Two qubits with ZZ coupling, and one mode with anisotropic coupling

With Pauli matrices X, Y, Z and an untruncated oscillator a, in units of a's quantum,
H = 0.5Z₁ + Z₂ − 0.5Z₁Z₂ + a†a + [(0.8(X₁ + X₂) − 0.4i(Y₁ + Y₂))a† + h.c.].
Bound the ground energy E from below, by sums of squares and by constraints on the ground state's moments.

Bounds are rounded outwards (lower ones down, upper ones up). Gaps and percentages come from the printed numbers, unless stated otherwise.

H is real and commutes with Z₁Z₂(−1)^(a†a). A Ritz state with up to 16 quanta gives E ≤ −2.87953634, which is S ≈ 0.880 below the uncoupled level at −2.000. Dropping the square A†A with A = 0.8(X₁ + X₂) − 0.4i(Y₁ + Y₂) + a leaves −1.6 − 0.14Z₁ + 0.36Z₂ − 1.28X₁X₂ − 0.32Y₁Y₂ − 0.5Z₁Z₂, so E ≥ −3.0849, a gap of 0.23 S.

Any other squares A†A may be dropped too, if what remains acts on the qubits alone. Letting A combine a, a† and qubit operators of the same symmetry gives −2.9148, closing 83% of that gap. Further terms in A, the best pair first, with the runners-up in brackets:
Y₁Y₂a and Y₁Y₂a†: −2.9059, 87% closed (in their place, the pair with Z₁Z₂a would reach about −2.9079 and that with Z₁a −2.9134).
Z₂a and Z₂a†: −2.8987, 91% closed (in their place, the pair with iY₁X₂a would reach about −2.8987 and that with Z₁a −2.8999).
iX₁Y₂a and iX₁Y₂a†: −2.8864, 97% closed (in their place, the pair with X₁X₂a would reach about −2.8960 and that with Z₁a −2.8966).

Allowing every A that is linear in the oscillator is the same as minimizing ⟨H⟩ over moments of degree 2 with all ⟨A†A⟩ ≥ 0, and gives −2.8863. An eigenstate also has ⟨[H, O]⟩ = 0, which that optimum violates. Of the most violated cases, these four gain most, with shares from unrounded bounds:
[H, X₂a] = −0.8 − 0.4Z₂ − 0.8X₁X₂ + 0.4iY₁X₂ − X₂a + 2iY₂a − iZ₁Y₂a + 0.8(Z₂a² − Z₂a†a) has the mean 0.10. Imposed alone, it closes 29% of what is left.
[H, Z₁X₂a] = −0.8Z₁ + 0.4(X₁X₂ − Z₁Z₂) − 0.8iY₁X₂ − iY₂a − Z₁X₂a + 2iZ₁Y₂a − 0.8(X₁X₂a² − X₁X₂a†a − Z₁Z₂a² + Z₁Z₂a†a) − 1.6i(Y₁X₂a² + Y₁X₂a†a) has the mean 0.18. Imposed alone, it closes 28% of what is left.
[H, X₁a] = −0.8 − 0.4Z₁ − 0.8X₁X₂ + 0.4iX₁Y₂ − X₁a + iY₁a − iY₁Z₂a + 0.8(Z₁a² − Z₁a†a) has the mean 0.072. Imposed alone, it closes 24% of what is left.
[H, X₁Z₂a] = −0.8Z₂ + 0.4(X₁X₂ − Z₁Z₂) − 0.8iX₁Y₂ − iY₁a − X₁Z₂a + iY₁Z₂a − 0.8(X₁X₂a² − X₁X₂a†a − Z₁Z₂a² + Z₁Z₂a†a) − 1.6i(X₁Y₂a² + X₁Y₂a†a) has the mean 0.17. Imposed alone, it closes 23% of what is left.
A ground state has ⟨O†[H, O]⟩ ≥ 0 as well, since O cannot lower its energy. One case limits the fourth moment:
O = a²: ⟨1.6(X₁a†²a + X₂a†²a) − 0.8i(Y₁a†²a + Y₂a†²a) + 2a†²a²⟩ ≤ 0.

In the table O runs over the products whose commutator fits the degree, and ⟨Oᵢ†[H, Oⱼ]⟩ is a positive matrix.
constraints | moments | lower bound | gap/S | time
degree 2: squares | 27 | −2.8863 | 0.0077 | 20 ms
and [H, O] | 27 | −2.8810 | 0.0017 | 20 ms
and O†[H, O] | 27 | −2.8808 | 0.0014 | 30 ms
degree 4: squares alone | 65 | −2.8863 | 0.0077 | 50 ms
and O†[H, O] for O = a² | 65 | −2.8824 | 0.0033 | 30 ms
and [H, O] | 65 | −2.88014 | 6.9e-4 | 40 ms
and O†[H, O] | 65 | −2.87953643* | 1.0e-7 | 0.2 s
*Proved, but the solver was too inaccurate to tell whether these constraints give more.
Squares of degree 4 alone gain nothing, as their quartic terms cannot cancel. The solver's residuals are bounded with the ground state's ‖aᵏψ‖ ≤ 2.4ᵏ, which follows from taking those powers for O. Maximizing ⟨H⟩ under the last row's constraints gives E ≤ −2.8772 with no trial state.

With ⟨H⟩ held below the Ritz bound, the sixth row encloses these moments of the equal mixture of ground states:
moment | first row's optimum (uncertified) | proved
⟨Z₁⟩ | −0.308 | [−0.262, −0.255]
⟨Z₂⟩ | −0.423 | [−0.409, −0.403]
⟨Z₁Z₂⟩ | 0.291 | [0.19, 0.21]
⟨X₁a⟩ | −1.398 | [−1.419, −1.410]
⟨iY₁a⟩ | 0.055 | [−0.036, −0.026]
⟨X₂a⟩ | −1.329 | [−1.342, −1.334]
⟨iY₂a⟩ | 0.031 | [−0.024, −0.016]
⟨a²⟩ | 2.217 | [2.177, 2.188]
⟨a†a⟩ | 2.131 | [2.18, 2.22]